Dicke model of 2 + 4 qubits

Qubits with Pauli matrices X, Y, Z form groups of N = 2 and 4, and Σₛ sums over group s. They couple to an untruncated mode through q = a + a† and yₛ = ΣₛXᵢ/√Nₛ. In units of a's quantum,
H = a†a + 0.125Σ₁Zᵢ + 0.5Σ₂Zᵢ + 0.2qy₁ + 0.6qy₂.
Enclose the ground energy E over all spin sectors, and ⟨q²⟩.

Bounds are rounded outwards (lower ones down, upper ones up), and product states' energies are rounded up. Gaps come from the printed numbers.

With |A|² = A†A, a†a = |a − a†|²/4 + q²/4 − 1/2, so the commuting coordinates x = (q, y₁, y₂) have the potential xᵀKx/4, with K = [1, 0.4, 1.2; 0.4, 0, 0; 1.2, 0, 0]. The qubits' splittings are Δ = 0.25, 1. If each group were an oscillator (Holstein–Primakoff), the squared frequencies would be the eigenvalues of diag(1, 0.25, 1)(K + diag(0, 0.25, 1)), so z³ − 2.0625z² − 0.355z + 0.0675 = 0 and z ≈ −0.263, 0.116, 2.21. A negative root means that ⟨X⟩ = 0 is unstable at large N, so there is no estimate. A product state with ⟨X⟩ = 0.944, 0.836, and each mode in its best Gaussian state, gives E ≤ −2.7933. Ritz's method on 465 permutation-symmetric states about ⟨X⟩ = 0 gives E ≤ −2.8573, a gain of C ≈ 0.0640.

From below, subtract |A|²/4 for one operator A on each mode and each qubit, as if the ground state were a Gaussian in x.
For a: A = (a − a†) + 0.89q + 0.57y₁ + 0.87y₂. Its commutator leaves (0.89 − 1)/2 = −0.055.
For a qubit of group 1: A = −icY + 0.87(X − y₁/√2) + (0.11q + 0.49y₁ − 0.16y₂)/√2. Its own X has the weight 0.87 + (0.49 − 0.87)/2 = 0.68, so c = 0.25/0.68 ≈ 0.36765 makes the commutator supply 0.125Z. In the sum over the group, Σ(X − y/√N)² = N − y² and its cross terms cancel, so the group costs 2(c² + 0.87²)/4 ≤ 0.4461.
For a qubit of group 2: A = −icY + 1.36(X − y₂/√4) + (0.42q − 0.4y₁ + 1.02y₂)/√4. Its own X has the weight 1.36 + (1.02 − 1.36)/4 = 1.275, so c = 1/1.275 ≈ 0.78431, and the cost is 4(c² + 1.36²)/4 ≤ 2.4648.
Let W's rows be the linear forms in x that end each A. What is left of K is
K + diag(0, 0.87², 1.36²) − WᵀW = [0.0194, 0.0068, 0.0149; 0.0068, 0.0319, −0.0095; 0.0149, −0.0095, 0.0267].
That is positive semidefinite, with the nonzero pivots 0.019, 0.030, 0.0079, so E ≥ −0.055 − 0.4461 − 2.4648 = −2.9659.

With more digits, and with parts of W left out:
restriction | lower bound | gap/C | time
no x in the mode's A (adiabatic) | −3.294 | 6.8 | 20 ms
W diagonal | −3.684 | 13 | 20 ms
no q in the qubits' A | −3.029 | 2.7 | 20 ms
no y in the mode's A | −3.256 | 6.2 | 20 ms
no restriction | −2.9479 | 1.4 | 10 ms

Re-optimized squares give H + 0.05q² ≥ −2.6696 and H − 0.05q² ≥ −3.4094. Subtracting E ≤ −2.8573 and dividing shows 3.754 ≤ ⟨q²⟩ ≤ 11.042 in the ground state, where a's vacuum has 1.

With one thing changed, and C taken afresh in each row:
change | product state's ⟨X⟩ | its energy | oscillator estimate | E | gap/C
mode–qubit couplings × 0.25 | 0, 0 | −2.250000 | −2.263774 | [−2.263708, −2.263686] | 0.0016
× 0.5 | 0, 0 | −2.25000 | −2.31387 | [−2.31193, −2.31131] | 0.010
× 0.75 | 0.667, 0.429 | −2.271 | unstable | [−2.447, −2.431] | 0.10
× 1.5 | 0.991, 0.969 | −5.213 | unstable | [−5.303, −5.225] | 6.5
× 2 | 0.997, 0.99 | −8.9450 | unstable | [−9.0006, −8.9490] | 13
each N × 4 | 0.944, 0.836 | −11.173 | unstable | [−11.316, −11.220] | 2.0
each N × 20 | 0.944, 0.836 | −55.867 | unstable | [−56.006, −55.912] | 2.1